Delsarte–Yudin bounds for 15 pure states on ℂP² with the double-Gaussian potential exp(−3r²) − 0.25 exp(−0.75r²)

N = 15 pure states of a system with 3 levels act as classical particles. Unit vectors x and y have the distance r = √(1 − |⟨x,y⟩|²). The energy E sums exp(−3r²) − 0.25 exp(−0.75r²) over all 105 pairs, and E₀ is its minimum. Particles may coincide.

Bounds are rounded outwards (lower ones down, upper ones up). Gaps and the slack on the trial come from the printed bounds.

Write exp(−3r²) − 0.25 exp(−0.75r²) as f(t), with t = |⟨x,y⟩|². The zonal polynomials of ℂP² are P₁ = (3t − 1)/2, P₂ = (10t² − 8t + 1)/3, P₃ = (35t³ − 45t² + 15t − 1)/4, P₄ = (126t⁴ − 224t³ + 126t² − 24t + 1)/5, P₅ = (462t⁵ − 1050t⁴ + 840t³ − 280t² + 35t − 1)/6, … By the addition theorem, each structure factor S_k = 1 + (2/15) Σ_pairs P_k(t) is a sum of squares. For h = Σ c_k P_k,
E = 112.5 c₀ − 7.5 h(1) + Σ_pairs (f − h) + 7.5 Σ_(k≥1) c_k S_k,
so E₀ ≥ 112.5 c₀ − 7.5 h(1) if h ≤ f and c₁, c₂, … ≥ 0. Numerically f = 0.0239 + 0.318 P₁ + 0.266 P₂ + 0.107 P₃ + 0.0285 P₄ + 0.00566 P₅ + 0.000894 P₆ + 0.000117 P₇ + (1.31×10⁻⁵) P₈ + … No coefficient with 1 ≤ k ≤ 20 is below −10⁻⁵.

Linear programs find h, and interval arithmetic proves h ≤ f. The dual optimum (uncertified) gives a particle w partners at each contact point t, and its first negative S_k shows the least degree worth trying next.
degree | t (w) with w ≥ 0.01 | f(t) | lower bound | next S_k ≤ −0.002 (k ≤ 20) | seconds
1 | 0.286 (14) | −0.029 | −3.05 | S₂ = −1.2 | 0.04
2 | 0 (3.3), 0.375 (10.7) | −0.068, −0.003 | −1.955 | S₅ = −0.073 | 0.04
5 | 0.004 (3.4), 0.376 (10.6) | −0.068, −0.003 | −1.950 | – | 0.05

The best of 300 descents has, numerically, 5 kinds of site (3 + 3 + 3 + 3 + 3), with t from 0.0004 to 0.467. Its S_k start 0.00050, 0.029, 0.72, 2.0, 0.46, 0.91, 1.1, 1.2. Its verified energy gives −1.950 ≤ E₀ ≤ −1.837. Random positions average 2.506, so the correlation energy (the amount that the upper bound saves) is 4.343. Relative to the correlation energy, the gap is 28% at degree 1, 2.7% at 2 and 2.6% at 5.

A short certificate is exactly
h = 0.00841 + 0.2435 P₁ + 0.1351 P₂,
with h ≤ f proved on 12 subintervals. It has h(1) = 0.38701 against f(1) = 0.75, so E₀ ≥ −1.957. Its slack on the trial is 0.120. From unrounded values, the S_k supply 25.2% of that, including S₂ (24.4%). The table shares out the rest, assigning the trial's pairs to the nearest local minimum of f − h.
t | P₁, P₂ | f | h | pairs | share of slack
0 | −0.5, 0.333 | −0.06830 | −0.06831 | 30 | 35.4%
0.375 | 0.063, −0.198 | −0.00309 | −0.00311 | 75 | 39.4%

The same h gives E₀ ≥ 0.004205N² − 0.193505N for every N.
N | lower | upper
13 | −1.8050 | −1.7297
14 | −1.885 | −1.773
15 | −1.957 | −1.837
16 | −2.020 | −1.906
17 | −2.0744 | −1.9751